Magnetization curves of an Ising model on the simple cubic lattice, with J₁, J₂, J₃, J₅ and J₆

The infinite simple cubic lattice consists of the integer points (x, y, z), with metric R² = x² + y² + z². Each site has a spin σ = ±1, and H = Σ J σᵢσⱼ, counting each pair once, with couplings labelled by symmetry class.

class | R² | example | pairs per site
1 | 1 | (0,0,0) to (1,0,0) | 3
2 | 2 | (0,0,0) to (1,1,0) | 6
3 | 3 | (0,0,0) to (1,1,1) | 4
5 | 5 | (0,0,0) to (2,1,0) | 12
6 | 6 | (0,0,0) to (2,1,1) | 12

Bound the least energy per site E₀ at each magnetization M from 0 to 1, for (J₁, J₂, J₃, J₅, J₆) = (12, 5, 4, 4, 2), (4, −2, 1, 1, 1), (4, 3, 2, 1, −1) and (4, 3, 1, 1, 3).

With spatial averages M = ⟨σ⟩ and C = ⟨σᵢσⱼ⟩, the energy per site is E = 3J₁C₁ + 6J₂C₂ + 4J₃C₃ + 12J₅C₅ + 12J₆C₆. An inequality that holds in every state of a small cluster can be averaged over all the cluster's symmetry images. That makes it a linear constraint on these moments in any configuration, periodic or not. Below, a, b, c, … are the values on a cluster's sites, in order, and brackets give the classes of their pairs. Coexisting domains of two structures attain the chord between their points (M, E). Kanamori's method proves a chord to be E₀ by writing E minus the chord as a sum of nonnegative terms.

For (12, 5, 4, 4, 2), E = 36C₁ + 30C₂ + 16C₃ + 48C₅ + 24C₆. A search of periodic cells suggests these structures, with moments (M, C₁, C₂, C₃, C₅, C₆):
I: σ = −1 only where x + y + z ≡ 0 mod 2 (2-site cell, rock-salt order); (0, −1, 1, −1, −1, 1); E = −46
II: σ = −1 only at (0,0,0), (1,1,0), (1,0,1), with periods (2,0,0), (0,2,0), (0,0,2) (8-site cell); (1/4, −1/2, 1/2, −1/2, −1/2, 1/2); E = −23
III: σ = −1 only at (0,0,0), with periods (1,1,1), (1,−1,1), (−1,1,1) (4-site cell); (1/2, 0, 0, 1, 0, 0); E = 16
IV: σ = −1 only at (0,0,0), with periods (2,0,0), (0,2,0), (0,0,2) (8-site cell); (3/4, 1/2, 1/2, 1/2, 1/2, 1/2); E = 77
V: σ = +1 everywhere; (1, 1, 1, 1, 1, 1); E = 154

On the pair a (0,0,0), b (1,1,1) [in class 3], L₁ = ⟨(1−a)(1−b)⟩ = 1 − 2M + C₃ ≥ 0.
On the rectangle a (0,0,0), b (2,1,0), c (0,0,1), d (2,1,1) [ac, bd in class 1; ab, cd in 5; ad, bc in 6], ⟨(a+b+c+d−1)²⟩ = 5 − 8M + 4C₁ + 4C₅ + 4C₆ ≥ 1, as the sum is odd, so L₂ = 1 − 2M + C₁ + C₅ + C₆ ≥ 0.
On the square a (0,0,0), b (1,0,0), c (0,1,0), d (1,1,0) [ab, ac, bd, cd in 1; ad, bc in 2], ⟨(a+b+c+d−1)²⟩ = 5 − 8M + 8C₁ + 4C₂ ≥ 1, so L₃ = 1 − 2M + 2C₁ + C₂ ≥ 0.
On a (0,0,−1), b (0,−1,0), c (−1,0,0), d (1,1,0), e (1,0,1), f (0,1,1), add these lines, whose means follow the arrows:
  −(a + b + c + d + e + f) → −6M
  ab + ac + bc + de + df + ef → 6C₂
  ad + be + cf → 3C₃
  ae + af + bd + bf + cd + ce → 6C₅
Over 2⁶ states the least sum is −3, so L₄ = 1 − 2M + 2C₂ + C₃ + 2C₅ ≥ 0.
Chord I–II is exact, as E − (92M − 46) = 4L₁ + 24L₂ + 6L₃ + 12L₄ ≥ 0.
On (0,0,0), (2,1,0) [in class 5], L₅ = ⟨(1−a)(1−b)⟩ = 1 − 2M + C₅ ≥ 0.
On a (0,0,−1), b (2,1,−1), c (1,2,−1), d (2,0,0), e (1,1,0), f (2,1,0), g (0,2,0), k (1,2,0), l (1,0,1), m (0,1,1), o (1,1,1), add:
  −3(b + c + d + g + l + m) − 6(a + e + f + k + o) → −48M
  2(ef + ek + eo) + bf + ck + df + gk + lo + mo → 12C₁
  2(fk + fo + ko) + be + ce + de + eg + el + em → 12C₂
  2ae + bk + cf + do + fl + go + km → 8C₃
  ab + ac + ad + ag + al + am + bo + co + dk + fg + fm + kl → 12C₅
  2(af + ak + ao) + bg + bl + cd + cm + dm + gl → 12C₆
Over 2¹¹ states the least sum is −16, so L₆ = 4 − 12M + 3C₁ + 3C₂ + 2C₃ + 3C₅ + 3C₆ ≥ 0.
Chord II–III is exact, as E − (156M − 62) = 6L₃ + 24L₅ + 8L₆ ≥ 0.
On (0,0,0), (1,1,0) [in class 2], L₇ = ⟨(1−a)(1−b)⟩ = 1 − 2M + C₂ ≥ 0.
On (0,0,0), (1,0,0) [in class 1], L₈ = ⟨(1−a)(1−b)⟩ = 1 − 2M + C₁ ≥ 0.
On the sites of L₆, add:
  −5(b + c + d + g + l + m) − 10(a + e + f + k + o) → −80M
  2(ef + ek + eo) + bf + ck + df + gk + lo + mo → 12C₁
  2(fk + fo + ko) + be + ce + de + eg + el + em → 12C₂
  2ae + bk + cf + do + fl + go + km → 8C₃
  ab + ac + ad + ag + al + am + bo + co + dk + fg + fm + kl → 12C₅
  2(af + ak + ao) + bg + bl + cd + cm + dm + gl → 12C₆
Over 2¹¹ states the least sum is −32, so L₉ = 8 − 20M + 3C₁ + 3C₂ + 2C₃ + 3C₅ + 3C₆ ≥ 0.
Chord III–IV is exact, as E − (244M − 106) = 24L₅ + 6L₇ + 12L₈ + 8L₉ ≥ 0.
On (0,0,0), (2,1,1) [in class 6], L₁₀ = ⟨(1−a)(1−b)⟩ = 1 − 2M + C₆ ≥ 0.
Chord IV–V is exact, as E − (308M − 154) = 16L₁ + 48L₅ + 30L₇ + 36L₈ + 24L₁₀ ≥ 0.

So in a field, with energy E − hM, M = 0 for 0 < h < 92, M = 1/4 for 92 < h < 156, M = 1/2 for 156 < h < 244, M = 3/4 for 244 < h < 308 and M = 1 for h > 308. A linear program at fixed M also bounds E₀, starting from the range that the one-site moment leaves each term alone (Fréchet's inequalities). The table gives its bound at the M of I, II, III and IV as larger clusters are admitted, and the worst gap there, relative to the 46 by which I beats a random arrangement with the same M, which has E = 0.

M | 0 | 1/4 | 1/2 | 3/4 | gap
each term alone (Fréchet) | −154 | −77 | 0 | 77 | 235%
plus L on ≤ 4 sites | −94 | −47 | 0 | 77 | 104%
plus L on ≤ 6 sites | −46 | −23 | 0 | 77 | 35%
plus L on ≤ 11 sites | −46 | −23 | 16 | 77 | 0

For (4, −2, 1, 1, 1), E = 12C₁ − 12C₂ + 4C₃ + 12C₅ + 12C₆. The candidates are:
I: M = 0, E = −28
VI: σ = −1 only where 4x + 4y + z ≡ 0, 3 mod 8 (8-site cell); (1/2, 0, 2/3, 0, 0, 1/3); E = −4
V: M = 1, E = 28

On (1,0,0), (2,1,0), (0,0,1) [ab, ac in 2; bc in 6], (b+c−a)² ≥ 1 gives L₁₁ = 1 − 2C₂ + C₆ ≥ 0.
On the sites of L₆, add:
  6e − 2(f + k + o) − 3(b + c + d + g + l + m) − 6a → −24M
  bf + ck + df + gk + lo + mo − 2(ef + ek + eo) → 0, in class 1
  −3(be + ce + de + eg + el + em) → −18C₂
  bk + cf + do + fl + go + km − 6ae → 0, in class 3
  3(ab + ac + ad + ag + al + am) + bo + co + dk + fg + fm + kl → 24C₅
  3(bg + bl + cd + cm + dm + gl) + 2(af + ak + ao) → 24C₆
Over 2¹¹ states the least sum is −18, so L₁₂ = 3 − 4M − 3C₂ + 4C₅ + 4C₆ ≥ 0.
On a (0,0,−1), b (1,0,−1), c (0,1,−1), d (0,0,0), e (1,0,0), f (2,0,0), g (0,1,0), k (1,1,0), l (2,1,0), m (0,2,0), o (1,2,0), p (0,0,1), r (1,0,1), s (0,1,1), add:
  4(d + e + g + k) − 4(b + c + f + m + r + s) − 8(a + l + o + p) → −40M
  2(ab + ac + fl + mo + pr + ps) + de + dg + ek + gk − (be + cg + ef + er + gm + gs) − 2(ad + dp + kl + ko) → 2C₁
  4lo + 2dk − 2(ae + ag + bd + bk + cd + ck + dr + ds + el + ep + fk + go + gp + km + kr + ks) → −26C₂
  2(bl + co + lr + os) − (bg + ce + es + gr) − 2(ak + kp) → 0, in class 3
  2(af + am + ar + as + bo + bp + cl + cp + fo + fp + lm + ls + mp + or) − (em + fg) − 2(dl + do) → 22C₅
  4(al + ao + lp + op) + 3(bm + cf + fs + mr) + bs + cr → 30C₆
  4ap + 2(br + cs) − 2(df + dm + eo + gl) → 0, in a further class 4, with R² = 4
Over 2¹⁴ states the least sum is −28, so L₁₃ = 14 − 20M + C₁ − 13C₂ + 11C₅ + 15C₆ ≥ 0.
Chord I–VI is not proved: E − (48M − 86/3) = 4L₁ + (17/6)L₅ + (71/6)L₈ + (13/6)L₁₁ + (11/6)L₁₂ + (1/6)L₁₃ ≥ 0 falls 2/3 short, at moments (5/12, −1/6, 2/3, −1/6, −1/6, 1/3) for which no structure was found.
On the centred triangle a (0,1,−1), b (−1,−1,0), c (0,0,0), d (1,0,1) [ac, bc, cd in 2; ab, ad, bd in 6], ⟨(a+b−c+d−1)²⟩ = 5 − 4M − 6C₂ + 6C₆ ≥ 1, so L₁₄ = 2 − 2M − 3C₂ + 3C₆ ≥ 0.
Chord VI–V is exact, as E − (64M − 36) = 4L₁ + 12L₅ + 12L₈ + 4L₁₄ ≥ 0.
So M = 1 for h > 64. This leaves out the structures next to an unproved chord.

For (4, 3, 2, 1, −1), E = 12C₁ + 18C₂ + 8C₃ + 12C₅ − 12C₆. The candidates are:
I: M = 0, E = −26
VII: σ = −1 only at (0,0,0), (0,1,1), (0,0,2), with periods (2,0,0), (0,2,0), (1,1,2) (8-site cell); (1/4, −1/2, 1/2, −1/2, −1/2, 2/3); E = −15
VIII: σ = −1 only at (0,0,0), (0,1,1), with periods (2,0,0), (0,2,0), (1,1,2) (8-site cell); (1/2, 0, 1/3, 0, 0, 2/3); E = −2
IX: σ = −1 only at (0,0,0), with periods (2,0,0), (0,2,0), (1,1,2) (8-site cell); (3/4, 1/2, 1/2, 1/2, 1/2, 2/3); E = 17
V: M = 1, E = 38

On a (0,0,−1), b (1,0,−1), c (0,1,−1), d (1,1,−1), e (0,−1,0), f (1,−1,0), g (−1,0,0), k (2,0,0), l (−1,1,0), m (2,1,0), o (0,2,0), p (1,2,0), r (0,0,1), s (1,0,1), t (0,1,1), u (1,1,1), add:
  −12(e + f + g + k + l + m + o + p) → −96M
  6(ef + gl + km + op) − 2(ab + ac + bd + cd + rs + rt + su + tu) → 8C₁
  6(eg + fk + lo + mp) + 3(ae + ag + bf + bk + cl + co + dm + dp + er + fs + gr + ks + lt + mu + ot + pu) → 72C₂
  af + al + be + bm + cg + cp + dk + do + es + fr + gt + ku + lr + ms + ou + pt → 16C₃
  6(ek + el + fg + fm + go + kp + lp + mo) + 2(as + at + br + bu + cr + cu + ds + dt) − (ak + ao + bg + bp + ce + cm + df + dl + et + fu + gs + kr + lu + mt + or + ps) → 48C₅
  −3(am + ap + bl + bo + cf + ck + de + dg + eu + ft + gu + kt + ls + mr + os + pr) − 6(au + bt + cs + dr) → −72C₆
Over 2¹⁶ states the least sum is −72, so L₁₅ = 9 − 12M + C₁ + 9C₂ + 2C₃ + 6C₅ − 9C₆ ≥ 0.
Chord I–VII is exact, as E − (44M − 26) = 5L₁ + (16/3)L₃ + (1/3)L₄ + (10/3)L₅ + (4/3)L₁₅ ≥ 0.
On the cube a (0,0,0), b (1,0,0), c (0,1,0), d (1,1,0), e (0,0,1), f (1,0,1), g (0,1,1), k (1,1,1), add:
  −3(a + b + c + d + e + f + g + k) → −24M
  ab + ac + ae + bd + bf + cd + cg + dk + ef + eg + fk + gk → 12C₁
  ad + af + ag + bc + be + bk + ce + ck + df + dg + ek + fg → 12C₂
  ak + bg + cf + de → 4C₃
Over 2⁸ states the least sum is −8, so L₁₆ = 2 − 6M + 3C₁ + 3C₂ + C₃ ≥ 0.
Chord VII–VIII is exact, as E − (52M − 28) = (10/3)L₁ + 4L₅ + (14/3)L₈ + (4/3)L₁₅ + 2L₁₆ ≥ 0.
On the tetrahedron a (−1,−1,−1), b (1,0,0), c (0,1,0), d (0,0,1) [bc, bd, cd in 2; ab, ac, ad in 6], ⟨(b+c+d−a−1)²⟩ = 5 − 4M + 6C₂ − 6C₆ ≥ 1, so L₁₇ = 2 − 2M + 3C₂ − 3C₆ ≥ 0.
On the sites of L₁₆, add:
  −5(a + b + c + d + e + f + g + k) → −40M
  ab + ac + ae + bd + bf + cd + cg + dk + ef + eg + fk + gk → 12C₁
  ad + af + ag + bc + be + bk + ce + ck + df + dg + ek + fg → 12C₂
  ak + bg + cf + de → 4C₃
Over 2⁸ states the least sum is −16, so L₁₈ = 4 − 10M + 3C₁ + 3C₂ + C₃ ≥ 0.
Chord VIII–IX is exact, as E − (76M − 40) = 6L₁ + 12L₅ + 6L₈ + 4L₁₇ + 2L₁₈ ≥ 0.
Chord IX–V is exact, as E − (84M − 46) = 8L₁ + 12L₅ + 6L₇ + 12L₈ + 4L₁₇ ≥ 0.
So M = 0 for 0 < h < 44, M = 1/4 for 44 < h < 52, M = 1/2 for 52 < h < 76, M = 3/4 for 76 < h < 84 and M = 1 for h > 84. At M = 0 the linear program's bound, with Fréchet's inequalities always kept, drops from −26 to −80/3 without L₃. No other single L matters there.

For (4, 3, 1, 1, 3), E = 12C₁ + 18C₂ + 4C₃ + 12C₅ + 36C₆. The candidates are:
X: σ = −1 only where y + z ≡ 0 mod 2 (2-site cell); (0, −1/3, −1/3, 1, −1/3, −1/3); E = −22
XI: σ = −1 only where 3x + 3y + z ≡ 0, 1 mod 6 (6-site cell); (1/3, −1/9, 1/9, 1/3, 1/9, −1/3); E = −26/3
III: M = 1/2, E = 4
IV: M = 3/4, E = 41
V: M = 1, E = 82

On (1,2,0), (0,0,1), (2,1,2) [all pairs in class 6], (a+b+c)² ≥ 1 gives L₁₉ = 1 + 3C₆ ≥ 0.
On the sites of L₁₇, ⟨(a+b+c+d−1)²⟩ = 5 − 8M + 6C₂ + 6C₆ ≥ 1, so L₂₀ = 2 − 4M + 3C₂ + 3C₆ ≥ 0.
On a (0,0,0), b (2,1,0), c (1,2,0), d (2,0,1), e (2,1,1), f (0,2,1), g (1,2,1), k (1,0,2), l (0,1,2), m (1,1,2), add:
  −2(b + c + d + f + k + l) − 4(a + e + g + m) → −28M
  be + cg + de + fg + km + lm → 6C₁
  2(eg + em + gm) → 6C₂
  bg + ce + dm + ek + fm + gl → 6C₃
  ab + ac + ad + af + ak + al + bm + cm + dg + ef + el + gk → 12C₅
  2(ae + ag + am) + bf + bk + cd + cl + dl + fk → 12C₆
Over 2¹⁰ states the least sum is −10, so L₂₁ = 5 − 14M + 3C₁ + 3C₂ + 3C₃ + 6C₅ + 6C₆ ≥ 0.
On the sites of L₆, add:
  −(b + c + d + g + l + m) − 2(a + e + f + k + o) → −16M
  2(ef + ek + eo) + bf + ck + df + gk + lo + mo → 12C₁
  2(fk + fo + ko) + be + ce + de + eg + el + em → 12C₂
  2ae + bk + cf + do + fl + go + km → 8C₃
  ab + ac + ad + ag + al + am + bo + co + dk + fg + fm + kl → 12C₅
  2(af + ak + ao) + bg + bl + cd + cm + dm + gl → 12C₆
Over 2¹¹ states the least sum is −8, so L₂₂ = 2 − 4M + 3C₁ + 3C₂ + 2C₃ + 3C₅ + 3C₆ ≥ 0.
On a cluster of 16 sites, optimized weights (not listed), checked on all 2¹⁶ states, give L₂₃ = 28 − 72M + 29C₁ + 36C₂ + 14C₃ + 13C₅ + 24C₆ ≥ 0.
Chord X–XI is not proved: E − (40M − 666/29) = 6L₂ + (114/29)L₁₉ + (225/58)L₂₀ + (8/29)L₂₁ + (71/58)L₂₂ + (3/58)L₂₃ ≥ 0 falls 28/29 short, at moments (7/29, −20/87, −1/87, 8/29, 4/87, −1/3) for which no structure was found.
Chord XI–III is exact, as E − (76M − 34) = 6L₂ + 2L₆ + 12L₁₀ + 4L₂₀ ≥ 0.
Chord III–IV is exact, as E − (148M − 70) = 6L₅ + 12L₇ + 6L₈ + 2L₉ + 30L₁₀ ≥ 0.
Chord IV–V is exact, as E − (164M − 82) = 4L₁ + 12L₅ + 18L₇ + 12L₈ + 36L₁₀ ≥ 0.
So M = 1/2 for 76 < h < 148, M = 3/4 for 148 < h < 164 and M = 1 for h > 164. This leaves out the structures next to an unproved chord. At M = 0 the linear program's bound drops from −22 to −26 without L₁₉, −586/23 without L₂₀ and −806/33 without L₂₂. No other single L matters there.

The searches whose results were kept took 4 s.